Effective mass along ∇z from the ground state's density, in a base-centred orthorhombic lattice with space group Amm2

In the infinite continuum, H = −∇² + (∇²√ρ)/√ρ has ground state √ρ, where

ρ = 1 − 0.25 C₁ + 0.5 C₂ − 0.25 C₃
C₁ = cos x
C₂ = cos y cos z
C₃ = cos x cos y sin z

The coordinates are the phases of the reciprocal basis vectors, in which ∇² = ∂x² + 1.5∂y² + 2∂z². For small k along ∇z the lowest band is φ|k|². Bound φ = m/m*, which is also a mean-field condensate's superfluid fraction at this density.

Bounds are rounded outwards (lower ones down, upper ones up). Percentages come from the printed numbers.

For periodic u, the state √ρ exp(iκ(z + u)) has energy κ²J, where J = ⟨ρ|∇(z + u)|²⟩ is a mean over the cell. The best u is exact to order κ², so φ = min J/2. Subdividing the cell proves 0.19 ≤ ρ ≤ 1.81, so φ ≥ 0.19. By Cauchy–Schwarz, any conserved current also gives a lower bound. A uniform one gives φ ≥ 1/⟨1/ρ⟩ ≥ 0.87, and straight streamlines (Leggett) the mean of each line's harmonic mean, φ ≥ 0.92. At fixed z, ρ averages to 1, so no u(z) improves on φ ≤ 1.

Any u has a residual r = ∇·ρ∇(z + u), and correcting it would lower J by exactly ⟨r (−∇·ρ∇)⁻¹ r⟩. Replacing ρ there by its extremes puts the minimum between J − R/0.19 and J − R/1.81, where R = ⟨r (−∇²)⁻¹ r⟩. These 13 waves are needed, with −∇²f = tf:

wave | t | mean square
f₁ = cos y sin z | 3.5 | 1/4
f₂ = cos x cos y cos z | 4.5 | 1/8
f₃ = cos x | 1 | 1/2
f₄ = cos y cos z | 3.5 | 1/4
f₅ = cos x cos y sin z | 4.5 | 1/8
f₆ = cos x cos 2y | 7 | 1/4
f₇ = cos 2x cos y cos z | 7.5 | 1/8
f₈ = sin 2z | 8 | 1/2
f₉ = cos x cos 2z | 9 | 1/4
f₁₀ = cos 2x sin 2z | 12 | 1/4
f₁₁ = cos 2y sin 2z | 14 | 1/4
f₁₂ = cos x cos 2y cos 2z | 15 | 1/8
f₁₃ = cos 2x cos 2y sin 2z | 18 | 1/8

∇z·∇C₁ = 0, ∇z·∇C₂ = −2 f₁ and ∇z·∇C₃ = 2 f₂. So u = 0 has r = −f₁ − 0.5 f₂ and R = 1²×(1/4)/3.5 + 0.5²×(1/8)/4.5 ≈ 0.07837, giving 0.793 ≤ φ ≤ 0.979, which gains nothing from below. Next vary u in f₁ and f₂.

−∇·(C₁∇f₁) = (7/2) f₅
−∇·(C₂∇f₁) = f₈ + (7/4) f₁₁
−∇·(C₃∇f₁) = (3/4) f₆ − f₉ − (7/4) f₁₂
−∇·(C₁∇f₂) = (7/4) f₄ + (11/4) f₇
−∇·(C₂∇f₂) = (1/4) f₃ + f₆ + (5/4) f₉ + 2 f₁₂
−∇·(C₃∇f₂) = (1/2) f₈ + (3/4) f₁₀ + (7/8) f₁₁ + (9/8) f₁₃

With coefficients c₁ and c₂, J = 2 + 0.5 c₁ + 0.125 c₂ + 0.875 c₁² + 0.5625 c₂². Near its minimum, u = −0.29 f₁ − 0.11 f₂ has J ≈ 1.9216 and
r = 0.015 f₁ − 0.005 f₂ + 0.01375 f₃ − 0.048125 f₄ − 0.25375 f₅ + 0.000625 f₆ − 0.075625 f₇ + 0.13125 f₈ + 0.14125 f₉ − 0.020625 f₁₀ + 0.2296875 f₁₁ + 0.236875 f₁₂ − 0.0309375 f₁₃.
Then R ≈ 0.00522 (its largest parts being 34% from f₅, 21% from f₈ and 18% from f₁₁), so 0.947 ≤ φ ≤ 0.960. The best u has the symmetry of ∇z·∇ρ, and all such waves up to a cutoff give:

symmetrized waves in u | J/2 ≤ | φ ≥ | φ ≤ | width/(1 − φ) | time
6 with t ≤ 4.5 | 0.9598 | 0.9509 | 0.9589 | 19% | 1 ms
15 with t ≤ 9 | 0.9588 | 0.9543 | 0.9583 | 9.4% | 9 ms
40 with t ≤ 19.5 | 0.95780 | 0.95723 | 0.95774 | 1.2% | 1 ms
90 with t ≤ 38 | 0.957661 | 0.957616 | 0.957657 | 0.097% | 10 ms
207 with t ≤ 67.5 | 0.9576484 | 0.9576466 | 0.9576482 | 0.0038% | 12 ms
457 with t ≤ 120.5 | 0.95764776 | 0.95764768 | 0.95764775 | 0.00017% | 39 ms

So 1.04422529 ≤ m*/m ≤ 1.04422537. Second order in ρ − 1 gives 1 − 0.07837/2, which is provably too high, by about 7.5% of 1 − φ. Along ∇x, φ lies in [0.9655, 0.9656], so that direction is lighter. Along ∇y, φ lies in [0.9685, 0.9686], so that direction is lighter.

Changing the modulation gives:

ρ | second order | certified φ
1 − 0.125 C₁ + 0.25 C₂ − 0.125 C₃ | 0.9902 | [0.9900, 0.9901]
1 + 0.5 C₂ − 0.25 C₃ | 0.9608 | [0.9590, 0.9591]
1 − 0.25 C₁ − 0.25 C₃ | 0.9965 | [0.9963, 0.9964]
1 − 0.25 C₁ + 0.5 C₂ | 0.9643 | [0.9617, 0.9618]